Temple's inequality by Wick ordering in two dimensions

(a) A particle in two dimensions has H = −∇² + V with V = x⁴/5 + x²y² + y⁴/10 + 4x² + xy/2 (ħ²/2m = 1). E₀ is its lowest energy. Enclose E₀ from the mean and variance of H in a Gaussian.
(b) As in (a), with V = x⁴/5 + x²y² + y⁴ + 4x² + xy/2.
(c) As in (a), with V = x⁴/5 + x²y² + 2y⁴ + 4x² + xy/2.

Bounds are rounded outwards (lower ones down, upper ones up), and energy variances are rounded up. Gaps and percentages come from the rounded numbers as printed.

(a) The ground state is unchanged by every reversal of coordinates that keeps V; let E₁ be the next such level. With V₀ = 4x² + 9y²/16,
  V − V₀ = x⁴/5 + (1/10)(y² − 45/16)² + (xy + 1/4)² − 437/512
V₀'s first such excited state is the one that grows as y² times its Gaussian, at 2 + 3/4 + 3/2 + 3/2 = 23/4, so E₁ ≥ 23/4 − 437/512 > 24/5 = ρ. If E₁ ≥ ρ, then (H − E₀)(H − ρ) ≥ 0, so a state of mean energy η < ρ and variance σ² gives Temple's bounds η − σ²/(ρ − η) ≤ E₀ ≤ η.

If a Gaussian φ² gives x the variance α, the Wick powers :x²: = x² − α, :x³: = x³ − 3αx and :x⁴: = x⁴ − 6αx² + 3α² are orthogonal, with ⟨(:xⁿ:)²⟩ = n!αⁿ. Mixed powers are their products. In them, the constant term of Hφ/φ is η and the rest gives σ².

Take φ = e^(−x² − y²/2), with variances (1/4, 1/2). Then
  Hφ/φ = x⁴/5 + x²y² + y⁴/10 + xy/2 − y² + 3
    = (1/5):x⁴: + :x²y²: + (1/10):y⁴: + (4/5):x²: + (1/2):xy: − (9/20):y²: + 219/80
  σ² = (1/5)²(3/32) + (1/16) + (1/10)²(3/2) + (4/5)²(1/8) + (1/2)²(1/8) + (9/20)²(1/2) ≤ 0.294
with 34% of that from :y²:. So η = 219/80 and E₀ ≥ 219/80 − 0.294/(24/5 − 219/80) = 57089/22000 > 2.594.

Take φ = e^(−7x²/6 − 5y²/12), with variances (3/14, 3/5). Then
  Hφ/φ = x⁴/5 + x²y² + y⁴/10 − 13x²/9 + xy/2 − 25y²/36 + 19/6
    = (1/5):x⁴: + :x²y²: + (1/10):y⁴: − (37/63):x²: + (1/2):xy: − (757/6300):y²: + 49697/18375
  σ² = (1/5)²(243/4802) + (81/1225) + (1/10)²(1944/625) + (37/63)²(9/98) + (1/2)²(9/70) + (757/6300)²(18/25) ≤ 0.174
with 38% of that from :x²y²:. So η = 49697/18375 and E₀ ≥ 49697/18375 − 0.174/(24/5 − 49697/18375) > 2.621.

So 2.621 ≤ E₀ ≤ 2.705, a gap of 3.1% of the zero-point energy (2.68). Numerically (uncertified) E₀ ≈ 2.6828. On the same scale the lower bounds 2.594 and 2.621 miss it by 3.3% and 2.3%, and the upper bounds 2.738 and 2.705 by 2.1% and 0.83%.

(b) With V₀ = 4x² + 4y²,
  V − V₀ = x⁴/5 + (y² − 2)² + (xy + 1/4)² − 65/16
V₀'s first such excited state is the one that grows as x² times its Gaussian, at 2 + 2 + 4 + 4 = 12, so E₁ ≥ 12 − 65/16 > 79/10 = ρ.

Take φ = e^(−x² − y²), with variances (1/4, 1/4). Then
  Hφ/φ = x⁴/5 + x²y² + y⁴ + xy/2 − 4y² + 4
    = (1/5):x⁴: + :x²y²: + :y⁴: + (11/20):x²: + (1/2):xy: − (9/4):y²: + 263/80
  σ² = (1/5)²(3/32) + (1/64) + (3/32) + (11/20)²(1/8) + (1/2)²(1/16) + (9/4)²(1/8) ≤ 0.8
with 79% of that from :y²:. So η = 263/80 and E₀ ≥ 263/80 − 0.8/(79/10 − 263/80) = 91927/29520 > 3.114.

Take φ = e^(−9x²/8 − 3y²/4), with variances (2/9, 1/3). Then
  Hφ/φ = x⁴/5 + x²y² + y⁴ − 17x²/16 + xy/2 − 9y²/4 + 15/4
    = (1/5):x⁴: + :x²y²: + :y⁴: − (37/80):x²: + (1/2):xy: − (1/36):y²: + 3457/1080
  σ² = (1/5)²(128/2187) + (16/729) + (8/27) + (37/80)²(8/81) + (1/2)²(2/27) + (1/36)²(2/9) ≤ 0.361
with 82% of that from :y⁴:. So η = 3457/1080 and E₀ ≥ 3457/1080 − 0.361/(79/10 − 3457/1080) > 3.124.

So 3.124 ≤ E₀ ≤ 3.201, a gap of 2.4% of the zero-point energy (3.18). Numerically (uncertified) E₀ ≈ 3.1763. On the same scale the lower bounds 3.114 and 3.124 miss it by 2.0% and 1.6%, and the upper bounds 3.288 and 3.201 by 3.5% and 0.78%.

(c) With V₀ = 4x² + 4y²,
  V − V₀ = x⁴/5 + 2(y² − 1)² + (xy + 1/4)² − 33/16
V₀'s first such excited state is the one that grows as x² times its Gaussian, at 2 + 2 + 4 + 4 = 12, so E₁ ≥ 12 − 33/16 > 99/10 = ρ.

Take φ = e^(−x² − y²), with variances (1/4, 1/4). Then
  Hφ/φ = x⁴/5 + x²y² + 2y⁴ + xy/2 − 4y² + 4
    = (1/5):x⁴: + :x²y²: + 2:y⁴: + (11/20):x²: + (1/2):xy: − (3/4):y²: + 139/40
  σ² = (1/5)²(3/32) + (1/64) + 2²(3/32) + (11/20)²(1/8) + (1/2)²(1/16) + (3/4)²(1/8) ≤ 0.519
with 72% of that from :y⁴:. So η = 139/40 and E₀ ≥ 139/40 − 0.519/(99/10 − 139/40) > 3.394.

So 3.394 ≤ E₀ ≤ 3.475, a gap of 2.4% of the zero-point energy (3.44). Numerically (uncertified) E₀ ≈ 3.4365. On the same scale the lower bound misses it by 1.2%, and the upper by 1.1%.